Proving the ground-state spin of a wheel with 6 spokes as a hopping varies

The seven sites have one orbital each, and the 12 bonds are 1–2–…–7, 1–6, 1–7, 2–7, 3–7, 4–7 and 5–7. The Hamiltonian is H = −t Σ hᵢⱼ + U Σ nᵢ↑nᵢ↓, where hᵢⱼ = Σσ (c†ᵢσ cⱼσ + h.c.) hops along a bond. Here t = 1 and U = 6, so energies are in units of t.

Let H(λ) be this Hamiltonian with the hopping on 1–2, 1–6, 2–3, 3–4, 4–5 and 5–6 multiplied by λ. E(S) is the finite model's lowest energy with nine electrons and total spin S. Which spin is lowest at each point of 0.4 ≤ λ ≤ 1?

Lower bounds are rounded down, intervals where the spin is proved are rounded inwards, and those that contain a crossing outwards. Percentages come from the printed intervals.

Values on a grid prove nothing in between, but each E is a minimum of functions linear in λ, and so is concave. It therefore lies above the chord through any two lower bounds, between their points, and below the straight line ⟨H(λ)⟩ of any one trial state, whose slope is that state's hopping energy on the scaled bonds per unit λ. The lower bounds below come from verified Cholesky factorizations (the numbers of multiplets are 490 for S = 1/2 and 224 for S = 3/2; 0.4 s in all), and the lines from the lowest state at each point, rounded upwards.

λ | E(1/2) ≥ | line above E(1/2) | E(3/2) ≥ | line above E(3/2) | other spins ≥
0.4 | 7.9480 | 8.7192 − 1.9278λ | 8.0037 | 8.7148 − 1.7775λ | 8.7180
0.6 | 7.5194 | 8.9491 − 2.3826λ | 7.6367 | 8.7719 − 1.8917λ | 8.2780
0.75 | 7.1287 | 9.2634 − 2.8461λ | 7.1456 | 10.0907 − 3.9267λ | 7.9382
0.766 | 7.0828 | 9.3059 − 2.9021λ | 7.0824 | 10.121 − 3.9666λ | 7.9015
0.8 | 6.9820 | 9.4017 − 3.0245λ | 6.9462 | 10.184 − 4.0471λ | 7.8231
1 | 6.3032 | 10.0567 − 3.7534λ | 6.0963 | 10.5254 − 4.429λ | 7.3542

The lines above E(3/2) from λ = 0.8 and 1 meet at λ ≈ 0.89395, at a height of 6.5661. The nearest rival chord, under E(1/2), is at 6.6631 there and clears both ends too, so S = 3/2 on that whole interval. Between λ = 0.8 and 0.766, the chord under E(1/2) minus the line 10.184 − 4.0471λ above E(3/2) goes from 0.03568 to −0.0011214, which gives S = 3/2 from 0.8 down to 0.768. The points were chosen one at a time, each near the middle of a long stretch that was still open. Using every interval's chords and the lines from its two ends, they decide this much:

point added | proved | share of the range left open
0.4 and 1 | S = 1/2 on (0.4, 0.444); S = 3/2 on (0.878, 1) | 72%
0.6 | S = 1/2 on (0.4, 0.679); S = 3/2 on (0.852, 1) | 29%
0.8 | S = 1/2 on (0.4, 0.716); S = 3/2 on (0.774, 1) | 9.7%
0.75 | S = 1/2 on (0.4, 0.7646); S = 3/2 on (0.7671, 1) | 0.42%
0.766 | S = 1/2 on (0.4, 0.76553); S = 3/2 on (0.76581, 1) | 0.047%

The doublet and the quartet cross somewhere in 0.76553 ≤ λ ≤ 0.76581. At λ = 0.766 their lines' slopes are −2.9021 and −3.9666, so raising λ favours the quartet.